A ring of 22 squares around 1/10 of a flux quantum

A B · · · ·
C D E F G H
I J K L ○ M
N O ○ ○ ○ P
Q R S T U V

A flux f = 1/10 threads the hole ○, and the lettered unit squares are field-free, with Neumann walls. Bound the lowest eigenvalue λ₁ of the continuum magnetic Laplacian.

Bounds, including those on the difference between two levels, are rounded outwards (lower ones down, upper ones up). Gaps and that difference come from the printed bounds.

For an upper bound, let ψ have constant modulus, and let its phase change only across the strips from the hole to the outside: G, M, P, S, T and U of length 1; EK, FL and NO of length 2; IJKL of length 4. They cross at right angles in K and L, and add like resistors, to Σ1/length = 31/4, so λ₁ ≤ (π/5)²/(22×31/4) ≤ 0.00232.

From below, split ψ into its means on the squares and a remainder, which costs at least π². That gives 1/λ₁ ≤ 1/a + 1/π², where a is the lowest level of the squares' graph Laplacian, with the phase π/5 on RS. Less 0.00154, that matrix has these Gaussian pivots:

square | neighbours | diagonal | pivot
A | B C | 1.99846 | 1.998
B | A D | 1.99846 | 1.498
C | A D I | 2.99846 | 2.331
D | B C E J | 3.99846 | 2.567
E | D F K | 2.99846 | 2.609
F | E G L | 2.99846 | 2.615
G | F H | 1.99846 | 1.616
H | G M | 1.99846 | 1.380
I | C J N | 2.99846 | 2.419
J | D I K O | 3.99846 | 2.880
K | E J L | 2.99846 | 2.008
L | F K | 1.99846 | 0.714
M | H P | 1.99846 | 1.200
N | I O Q | 2.99846 | 2.393
O | J N R | 2.99846 | 1.683
P | M V | 1.99846 | 1.152
Q | N R | 1.99846 | 1.392
R | O Q S | 2.99846 | 1.116
S | R T | 1.99846 | 1.103
T | S U | 1.99846 | 1.091
U | T V | 1.99846 | 1.082
V | P U | 1.99846 | 5.0×10⁻⁵

All 22 are positive, so a > 0.00154 and λ₁ ≥ 0.00153. On Crouzeix–Raviart triangles of diameter h:

h | edges | Liu's bound | linear Ritz | gap/Ritz | time
1 | 148 | 0.00165 | 0.00194 | 15% | 20 ms
1/2 | 560 | 0.00172 | 0.00185 | 7.0% | 40 ms
1/4 | 2176 | 0.001758 | 0.001804 | 2.5% | 70 ms
1/8 | 8576 | 0.001771 | 0.001790 | 1.1% | 0.3 s

Given Liu's bound on a higher level, Lehmann–Goerisch with quartic elements encloses two.

f | graph bound | given | λ₁ | λ₂ | strips' bound
1/16 | 0.000603 | λ₃ ≥ 0.279 | 0.0006980 to 0.0006981 | 0.1554 to 0.1555 | π²/10912 ≤ 0.000905
1/10 | 0.00153 | λ₃ ≥ 0.286 | 0.001780 to 0.001781 | 0.1500 to 0.1501 | 2π²/8525 ≤ 0.00232
1/8 | 0.00239 | λ₃ ≥ 0.291 | 0.002771 to 0.002772 | 0.1455 to 0.1456 | π²/2728 ≤ 0.00362
1/4 | 0.00926 | λ₃ ≥ 0.33 | 0.01069 to 0.01070 | 0.1185 to 0.1186 | π²/682 ≤ 0.0145
3/8 | 0.0188 | λ₃ ≥ 0.372 | 0.02184 to 0.02185 | 0.09333 to 0.09335 | 9π²/2728 ≤ 0.0326
7/16 | 0.0230 | λ₃ ≥ 0.39 | 0.02668 to 0.02669 | 0.08477 to 0.08478 | 49π²/10912 ≤ 0.0444
1/2 | 0.0248 | λ₃ ≥ 0.397 | 0.02869 to 0.02870 | 0.08149 to 0.08150 | 2π²/341 ≤ 0.0579

At f = 1/2 they avoid crossing by 0.0527 to 0.0529, and the lower quartic state has these probabilities, in percent and uncertified:

 7.5  7.3    ·    ·    ·    ·
 7.2  6.9  6.2  5.1  3.3  2.0
 6.8  6.6  6.2  5.6    ○  0.9
 6.3  5.9    ○    ○    ○  0.1
 5.8  5.0  3.3  1.6  0.4 <0.1